Delsarte–Yudin bounds for 66 particles on the sphere S³ with the logarithmic repulsion −ln r

N = 66 classical particles lie on the unit sphere in ℝ⁴, and r is the chord between two. The energy E sums −ln r over all 2145 pairs, and E₀ is its minimum.

Bounds are rounded outwards (lower ones down, upper ones up). Gaps come from the printed bounds, and shares of the gap are rounded so that they add up.

With t = x·y = 1 − r²/2, a pair has f(t) = −½ ln(2 − 2t). The zonal polynomials of S³ are P₁ = t, P₂ = (4t² − 1)/3, P₃ = 2t³ − t, P₄ = (16t⁴ − 12t² + 1)/5, P₅ = (16t⁵ − 16t³ + 3t)/3, P₆ = (64t⁶ − 80t⁴ + 24t² − 1)/7, P₇ = 16t⁷ − 24t⁵ + 10t³ − t, … By the addition theorem, each structure factor S_k = 1 + (1/33) Σ_pairs P_k(t) is a sum of squares. For h = Σ c_k P_k,
E = 2178 c₀ − 33 h(1) + Σ_pairs (f − h) + 33 Σ_(k≥1) c_k S_k,
so E₀ ≥ 2178 c₀ − 33 h(1) if h ≤ f and c₁, c₂, … ≥ 0.

Where should h touch f? The uniform moments are ⟨t^j⟩ = 0, 1/4, 0, 1/8, 0, 5/64, 0, 7/128, 0, … If S₁ to S_m vanished, a particle's 65 partners would have Σ t^j = 66⟨t^j⟩ − 1 = −1, 31/2, −1, 29/4, −1, 133/32, −1, 167/64, −1, … up to j = m. Rule m, the Gauss or Radau quadrature for these sums, puts w partners at each root t of a polynomial. As f's derivatives are nonnegative, its Hermite interpolant there is an h ≤ f. Each has c_k ≥ 0, and proves E₀ ≥ 33 Σ w f. The last column is the rule's own 1 + Σ w P_(m+1)(t), which no real configuration can make negative. All entries are calculated from the unrounded t and w.
m | polynomial | t (w) | f(t) | lower bound | S_(m+1)
1 | 65t + 1 | −0.015 (65) | −0.3542 | −760 | −21
2 | (t + 1)(128t − 29) | −1 (12.82), 0.227 (52.18) | −0.6931, −0.2181 | −668.9 | −22
3 | 122t² + 6t − 29 | −0.513 (31.89), 0.464 (33.11) | −0.5535, −0.03516 | −620.9 | −11
4 | (t + 1)(174t² − 46t − 29) | −1 (4.49), −0.297 (35.5), 0.561 (25) | −0.6931, −0.4766, 0.06539 | −607.2 | −12
5 | 52t³ + 6t² − 24t − 1 | −0.720 (15.52), −0.041 (31.71), 0.646 (17.78) | −0.6176, −0.3669, 0.1721 | −599.10 | −6.5
6 | (t + 1)(368t³ − 78t² − 138t + 13) | −1 (2.01), −0.564 (20.34), 0.092 (28.17), 0.684 (14.47) | −0.6931, −0.5702, −0.2986, 0.2301 | −596.45 | −5.8
7 | 288t⁴ + 80t³ − 186t² − 30t + 13 | −0.827 (7.94), −0.370 (21.46), 0.208 (23.48), 0.711 (12.12) | −0.6478, −0.5039, −0.2302, 0.2741 | −595.194 | −2.2
8 | (t + 1)(1040t⁴ + 64t³ − 624t² − 24t + 39) | −1 (0.87), −0.739 (10.44), −0.287 (20.73), 0.246 (21.47), 0.718 (11.49) | −0.6931, −0.6231, −0.4728, −0.2051, 0.2859 | −594.969 | 1.2
At m = 9, 176t⁵ + 240t⁴ − 80t³ − 144t² − 3t + 9 has a root outside (−1, 1). Rule 8 has S₁₀ = 8.3, S₁₁ = −1.2, S₁₂ = −2.1, S₁₃ = 0.57, S₁₄ = 1.6.

For an explicit h of degree 6, round the nodes to −1, −0.6, −0.6, 0.1, 0.1, 0.7, 0.7 (doubled where h is tangent). Calculated unrounded and shown to 5 decimals, f's divided differences are
order 0: −0.69315, −0.58158, −0.58158, −0.29389, −0.29389, 0.25541, 0.25541
order 1: 0.27893, 0.3125, 0.41097, 0.55556, 0.91551, 1.66667
order 2: 0.08393, 0.14068, 0.20654, 0.59992, 1.25193
order 3: 0.05159, 0.0941, 0.3026, 1.08667
order 4: 0.03864, 0.16039, 0.60313
order 5: 0.07162, 0.34057
order 6: 0.15821
h = −0.69315 + 0.27893(t + 1) + 0.08393(t + 1)(t + 0.6) + 0.05159(t + 1)(t + 0.6)² + 0.03864(t + 1)(t + 0.6)²(t − 0.1) + 0.07162(t + 1)(t + 0.6)²(t − 0.1)² + 0.15821(t + 1)(t + 0.6)²(t − 0.1)²(t − 0.7)
= −0.34682 + 0.50435t + 0.23754t² + 0.09959t³ + 0.13916t⁴ + 0.27729t⁵ + 0.15821t⁶
= −0.25768 + 0.6408 P₁ + 0.32318 P₂ + 0.18844 P₃ + 0.10529 P₄ + 0.05199 P₅ + 0.0173 P₆.
Here f − h = (t + 1)(t + 0.6)²(t − 0.1)²(t − 0.7)² f⁽⁷⁾(ξ)/5040 ≥ 0, h(1) = 1.06932 and E₀ ≥ −596.6.

Rule 8 violates S₁₁ ≥ 0. Linear programs go further, with h ≤ f proved in interval arithmetic.
degree | k > 8 held at S_k ≈ 0 | nearest shells t (w) with w ≥ 0.01, uncertified | lower bound | next S_k ≤ −0.002 (k ≤ 26) | seconds
11 | 11 | −0.28 (20.52), 0.248 (21.33), 0.718 (11.47) | −594.963 | S₁₂ = −3.2 | 0.08
12 | 11, 12 | −0.192 (14.51), 0.262 (20.16), 0.719 (11.33) | −594.933 | S₁₃ = −2.3 | 0.08
13 | 11, 12, 13 | −0.063 (9.75), 0.279 (18.34), 0.721 (11.2) | −594.910 | S₁₄ = −1.8 | 0.07
14 | 11, 12, 13, 14 | 0.032 (9.44), 0.297 (16.1), 0.721 (11.1) | −594.896 | S₁₅ = −0.39 | 0.08
26 | 11, 12, 13, 14, 15, 18, 21, 22, 23 | 0.052 (9.44), 0.301 (15.51), 0.721 (11.08) | −594.894 | – | 0.1

The best of 1000 numerical descents has, numerically, 17 kinds of site, with t from −0.946 to 0.776. Its verified energy gives −594.894 ≤ E₀ ≤ −594.658. Random positions average −536.25, so the correlation energy (the amount that the upper bound saves) is 58.41. Relative to the correlation energy, the gap is 283% at degree 1, 127% at 2, 45% at 3, 21% at 4, 7.6% at 5, 3.1% at 6, 0.92% at 7, 0.53% at 8, 0.52% at 11, 0.47% at 12, 0.43% at 13, 0.41% at 14 and 0.40% at 26.

Of the remaining gap of 0.236, Σ (f − h) supplies 50.6% (all shares are uncertified, and from unrounded values). Here the trial's pairs are assigned to the relaxed optimum's nearest shell in t, for the first 7 of 9:
r | partners, relaxed | partners, trial | share of gap
0.746 | 11.1 | 11.64 | 46.2%
1.182 | 15.5 | 14.33 | 4.1%
1.377 | 9.44 | 10.97 | 0.3%
1.612 | 12.0 | 7.82 | under 0.1%
1.657 | 5.43 | 7.94 | under 0.1%
1.809 | 4.87 | 6.24 | under 0.1%
1.892 | 5.09 | 2.97 | under 0.1%
The S_k supply 49.4%, with 13.4% from those that the next table leaves out. Forbidding P_k at degree 26 adds the last column to the relative gap. A 0 means zero within the solvers' tolerance.
k | c_k | relaxed S_k | trial S_k | share of gap | loss
1 | 0.647 | 0 | 0 | 0% | 1100%
2 | 0.334 | 0 | 1.7×10⁻⁶ | under 0.1% | 237%
6 | 0.0352 | 0 | 0.0066 | 3.3% | 6.7%
7 | 0.0141 | 0 | 0.028 | 5.6% | 2.2%
8 | 0.00357 | 0 | 0.18 | 9.0% | 0.20%
9 | 0 | 2.5 | 3.7 | 0% | 0
10 | 0 | 5.1 | 2.4 | 0% | 0
11 | 0.000915 | 0 | 0.85 | 10.9% | 0.052%
12 | 0.00135 | 0 | 0.38 | 7.2% | 0.086%

No slack term can exceed the gap, so a ground state has every r ≥ 0.3 (by interval bounds on the last f − h; the trial's least is 0.670) and S₁ ≤ 0.236/(33c₁) ≤ 0.012, or |Σx| ≤ 0.89.